Charge transfer with three strictly correlated electrons on 7 sites of a Lieb lattice

A finite lattice model has three electrons, at most one per site. The sites are A (0,0), B (0,1), C (1,1), D (2,1), E (3,1), F (0,2), G (0,3):

  A
  B C D E
  F
  G

The Coulomb pair energy 60/r is rounded to w = 60, 42, 30, 27, 21, 20, 19, 17 at squared distances r² = 1, 2, 4, 5, 8, 9, 10, 13. For 0 ≤ x ≤ 0.7 the mean occupations are ρ = A 0.7 − x, B 0.7 − x, C 0.6, D x, E 0.2 + x, F 0.5, G 0.3. A plan is a mixture of configurations (lists of occupied sites) with these means, and V(x) is the least mean repulsion of any plan.

The pair energies are
   B  C  D  E  F  G
A 60 42 27 19 30 20
B    60 30 20 60 30
C       60 30 42 27
D          60 27 21
E             19 17
F                60

Lower bounds. For a potential u on the sites, let c be the least of repulsion minus summed u over the 35 configurations. Averaging over a plan gives V(x) ≥ c + Σ u_i ρ_i(x), a line of slope u_D + u_E − u_A − u_B. Each u below is optimal at the stated x, and a configuration that attains c is in brackets.
1. At x = 0, u = (51, 94, 58, 18, 0, 51, 11) has c = 117 − 163 = −46 (ABD) and Σuρ = 165.1 − 127x, so V ≥ 119.1 − 127x.
2. At x = 0.7, u = (17, 21, 61, 76, 42, 17, 0) has c = 91 − 120 = −29 (ACE) and Σuρ = 80.1 + 80x, so V ≥ 51.1 + 80x.
3. Lines 1 and 2 cross at x ≈ 0.33, where u = (23, 45, 46, 16, 0, 26, 1) has c = 114 − 95 = 19 (ACF) and Σuρ = 88.5 − 52x, so V ≥ 107.5 − 52x.
4. Lines 1 and 3 cross at x ≈ 0.15, where u = (39, 74, 50, 14, 0, 39, 7) has c = 99 − 113 = −14 (ABE) and Σuρ = 130.7 − 99x, so V ≥ 116.7 − 99x.
5. Lines 2 and 3 cross at x ≈ 0.43, where u = (17, 31, 58, 63, 29, 17, 0) has c = 91 − 104 = −13 (ACE) and Σuρ = 82.7 + 44x, so V ≥ 69.7 + 44x.
6. Lines 1 and 4 cross at x ≈ 0.09, where u = (47, 86, 54, 18, 0, 47, 11) has c = 117 − 151 = −34 (ABD) and Σuρ = 152.3 − 115x, so V ≥ 118.3 − 115x.
7. Lines 3 and 4 cross at x ≈ 0.20, where u = (35, 66, 46, 14, 0, 35, 3) has c = 99 − 101 = −2 (ABE) and Σuρ = 116.7 − 87x, so V ≥ 114.7 − 87x.
8. Lines 3 and 5 cross at x ≈ 0.39, where u = (22, 41, 45, 18, 2, 22, 0) has c = 91 − 69 = 22 (ACE) and Σuρ = 82.5 − 43x, so V ≥ 104.5 − 43x.
9. Lines 2 and 5 cross at x ≈ 0.52, where u = (17, 21, 58, 73, 39, 17, 0) has c = 91 − 114 = −23 (ACE) and Σuρ = 77.7 + 74x, so V ≥ 54.7 + 74x.
10. Lines 3 and 7 cross at x ≈ 0.21, where u = (23, 47, 46, 14, 0, 28, 3) has c = 114 − 97 = 17 (ACF) and Σuρ = 91.5 − 56x, so V ≥ 108.5 − 56x.

Upper bounds. At both ends, and wherever the highest line changes, a plan attains it:
x = 0: 0.3 ACF + 0.3 BCG + 0.2 ABE + 0.2 ABF costs 0.3·114 + 0.3·117 + 0.2·99 + 0.2·150 = 119.1.
Lines 1 and 6, x = 0.8/12 = 1/15: 11/30 ACF + 7/30 BCG + 2/15 ABE + 2/15 BEF + 1/15 ABD + 1/15 ABG costs (11/30)·114 + (7/30)·117 + (2/15)·99 + (2/15)·99 + (1/15)·117 + (1/15)·110 = 3319/30.
Lines 6 and 4, x = 1.6/16 = 0.1: 0.4 ACF + 0.2 ABE + 0.2 BCG + 0.1 BDG + 0.1 BEF costs 0.4·114 + 0.2·99 + 0.2·117 + 0.1·81 + 0.1·99 = 106.8.
Lines 4 and 7, x = 2/12 = 1/6: 7/15 ACF + 1/6 BDG + 2/15 BCE + 2/15 BEG + 1/15 ABE + 1/30 BEF costs (7/15)·114 + (1/6)·81 + (2/15)·110 + (2/15)·67 + (1/15)·99 + (1/30)·99 = 100.2.
Lines 7 and 10, x = 6.2/31 = 0.2: 0.4 ACF + 0.2 BCE + 0.2 BDG + 0.1 AEF + 0.1 BEG costs 0.4·114 + 0.2·110 + 0.2·81 + 0.1·68 + 0.1·67 = 97.3.
Lines 10 and 3, x = 1/4 = 0.25: 0.25 ACF + 0.25 BDG + 0.2 BCE + 0.15 AEF + 0.1 CEF + 0.05 ACG costs 0.25·114 + 0.25·81 + 0.2·110 + 0.15·68 + 0.1·91 + 0.05·89 = 94.5.
Lines 3 and 8, x = 3/9 = 1/3: 4/15 CEF + 0.2 BCE + 1/6 ADF + 1/6 BDG + 2/15 ACG + 1/15 AEF costs (4/15)·91 + 0.2·110 + (1/6)·84 + (1/6)·81 + (2/15)·89 + (1/15)·68 = 541/6.
Lines 8 and 5, x = 34.8/87 = 0.4: 0.4 CEF + 0.3 BDG + 0.2 ACE + 0.1 ADF costs 0.4·91 + 0.3·81 + 0.2·91 + 0.1·84 = 87.3.
Lines 5 and 9, x = 15/30 = 0.5: 0.3 CEF + 0.2 ADF + 0.2 BDE + 0.2 CEG + 0.1 CDG costs 0.3·91 + 0.2·84 + 0.2·110 + 0.2·74 + 0.1·108 = 91.7.
Lines 9 and 2, x = 3.6/6 = 0.6: 0.3 CEF + 0.2 CDG + 0.2 DEF + 0.1 ADE + 0.1 BDE + 0.1 CEG costs 0.3·91 + 0.2·108 + 0.2·106 + 0.1·106 + 0.1·110 + 0.1·74 = 99.1.
x = 0.7: 0.4 DEF + 0.2 CDE + 0.2 CEG + 0.1 CDG + 0.1 CEF costs 0.4·106 + 0.2·150 + 0.2·74 + 0.1·108 + 0.1·91 = 107.1.
Mixing neighbouring plans attains it in between, so V is exact throughout. Its greatest sag below its end-to-end chord is 24.94, and relative to that the largest gap was 52% with 2 lines, 13% with 3 or 4, 2.2% with 5 to 7, 2.0% with 8 and 0.71% with 9.

At a kink two potentials are optimal, so their difference stops a combination of counts n from fluctuating:
x | slope | in every optimal plan
1/15 | −127 → −115 | n(DEG) − n(B) = 0
0.1 | −115 → −99 | n(E) − n(AF) − 2n(B) = −2, and also n(CDE) = 1
1/6 | −99 → −87 | n(DE) − n(B) = 0
0.2 | −87 → −56 | 19n(B) + 12n(A) + 7n(F) = 19, and also n(AB) = 1
0.25 | −56 → −52 | 2n(D) + n(ACE) = 2
1/3 | −52 → −43 | n(DE) − n(BF) = 0
0.4 | −43 → 44 | 50n(D) + 32n(E) + 18n(C) + 5n(G) − 5n(B) = 50, and also n(CD) = 1
0.5 | 44 → 74 | n(DE) − n(B) = 1
0.6 | 74 → 80 | n(CDE) = 2
For any bias b between −43 and 44, V(x) − bx is least at x = 0.4.